Weighted Anderson clusters for the spin-(½, ½, 1, 1) Heisenberg chain of linked squares

Each cell n ∈ ℤ has spins aₙ, bₙ, cₙ and dₙ of lengths ½, ½, 1 and 1 (ħ = 1), and

H = Σₙ [aₙ·bₙ + aₙ·cₙ + bₙ·dₙ + cₙ·dₙ − 0.75 dₙ·aₙ₊₁].

Bound the ground-state energy per cell, e, by sharing each coupling among its copies in a finite cluster, equally and then optimally.

Gaps and percentage ranges come from the printed, rounded bounds, and the ranges are rounded outwards (lower ends down, upper ends up).

If the translates of K add up to H, then e is at least K's lowest level. All bounds are verified and rounded outwards. On the consecutive sites c₁, d₁, a₂, b₂, c₂, d₂ (written c₁…d₂), equal shares give

K = a₂·b₂ + a₂·c₂ + b₂·d₂ + (1/2) (c₁·d₁ + c₂·d₂) − (3/4) d₁·a₂.

The lowest sectors of K begin at −4.058 for total spin 0 (9 multiplets), −3.623 for 1 (21), −2.922 for 2 (21) and −1.925 for 3 (13). So e ≥ −4.058.

The lowest multiplet has ⟨c₁·d₁⟩ = −1.94 and ⟨c₂·d₂⟩ = −1.57. To first order, moving part of a positive coupling to a copy with a higher mean raises the level. Optimizing and rounding gives

K = a₂·b₂ + a₂·c₂ + b₂·d₂ + c₂·d₂ − 0.75 d₁·a₂.

The lowest sectors of K begin at −3.90004 for total spin 0, −3.90004 for 1, −3.90004 for 2 and −2.960 for 3. The lowest is a root of 128λ⁴ + 800λ³ + 1034λ² − 651λ − 423. So e ≥ −3.901. These shares leave c₁ out altogether.

Matrix-product states of bond dimension χ give e ≤ −3.310 (χ = 2), −3.835 (χ = 4), −3.8407 (χ = 8) and −3.8412 (χ = 16 to 48). For 12 of the 22 clusters tried, picked by their results, the table has the lower bound with equal shares, that level's total spin, and the bound with optimized shares. A gap is the distance to −3.8412 as a fraction of |e| ≈ 3.8412.

cluster | spins | states | equal shares | total spin | gap | optimized | gap | time
d₁…d₂ | 5 | 108 | −3.901 | 1 | 1.6% | −3.901 | 1.6% | 0.02 s
a₁…b₂ | 6 | 144 | −4.070 | 0 | 6.0% | −3.922 | 2.1% | 0.03 s
b₁…c₂ | 6 | 216 | −3.897 | 3/2 | 1.5% | −3.897 | 1.5% | 0.01 s
d₁…a₃ | 6 | 216 | −3.869 | 3/2 | 0.72% | −3.868 | 0.70% | 0.02 s
c₁…d₂ | 6 | 324 | −4.058 | 0 | 5.6% | −3.901 | 1.6% | 0.04 s
b₁…d₂ | 7 | 648 | −3.872 | ½ | 0.80% | −3.868 | 0.70% | 0.04 s
d₁…c₃ | 8 | 1296 | −3.883 | 0 | 1.1% | −3.868 | 0.70% | 0.1 s
a₁…a₃ | 9 | 2592 | −3.883 | ½ | 1.1% | −3.8511 | 0.26% | 0.2 s
d₁…d₃ | 9 | 3888 | −3.872 | 1 | 0.80% | −3.8491 | 0.21% | 0.2 s
d₁…a₄ | 10 | 7776 | −3.857 | 3/2 | 0.41% | −3.8460 | 0.12% | 0.4 s
b₁…c₃ | 10 | 7776 | −3.856 | 3/2 | 0.39% | −3.8488 | 0.20% | 0.3 s
a₁…c₃ | 11 | 15552 | −3.862 | 1 | 0.54% | −3.8459 | 0.12% | 0.9 s

So −3.8459 ≤ e ≤ −3.8412. The lower bound comes from the row a₁…c₃, whose shares are listed below. The cluster a₁…b₂, which cuts d₀·a₁ on the left and a₂·c₂, b₂·d₂ on the right, leaves an optimized gap of 0.0808, which is 3.0 times the 0.0268 of d₁…a₃, which cuts b₁·d₁, c₁·d₁ on the left and a₃·b₃, a₃·c₃ on the right. On a₁…a₃ optimizing gains 0.0319. With the rest kept equal, reweighting aₙ·bₙ, aₙ·cₙ, bₙ·dₙ and cₙ·dₙ alone recovers 83% of the unrounded gain; dₙ·aₙ₊₁ alone, 38% (separate gains need not add up).

On a₁…c₃, the rounded shares below, listed from left to right, prove e ≥ −3.8459. At the optimum, some state of the lowest level gives all copies of a term one mean. The means are uncertified.

term | copies' means at equal shares | new shares | common mean at the optimum | trial state
aₙ·bₙ | −0.41, −0.39, −0.40 | 0.03, 0.69, 0.28 | −0.403 | −0.403
aₙ·cₙ | −0.83, −0.79, −0.80 | 0.03, 0.69, 0.28 | −0.805 | −0.807
bₙ·dₙ | −0.82, −0.82 | 0.26, 0.74 | −0.820 | −0.821
cₙ·dₙ | −1.64, −1.63 | 0.26, 0.74 | −1.641 | −1.643
dₙ·aₙ₊₁ | 0.26, 0.27 | −0.38, −0.37 | 0.236 | 0.223

The classical energy is −2.625, so fluctuations deepen it by 46.3 to 46.6%. Linear spin-wave theory gives −3.5965, above [−3.8459, −3.8412].

With coupling J on dₙ·aₙ₊₁, the cluster c₁…d₂ has these rounded best shares. The upper bounds use χ ≤ 16.

J | equal-share bound | shares of cₙ·dₙ | e ≥ | e ≤
−0.375 | −3.971 | 0, 1 | −3.795 | −3.774
−1.125 | −4.178 | 0, 1 | −4.038 | −3.938
−1.5 | −4.318 | 0, 1 | −4.193 | −4.058
−2.25 | −4.633 | 0, 1 | −4.528 | −4.340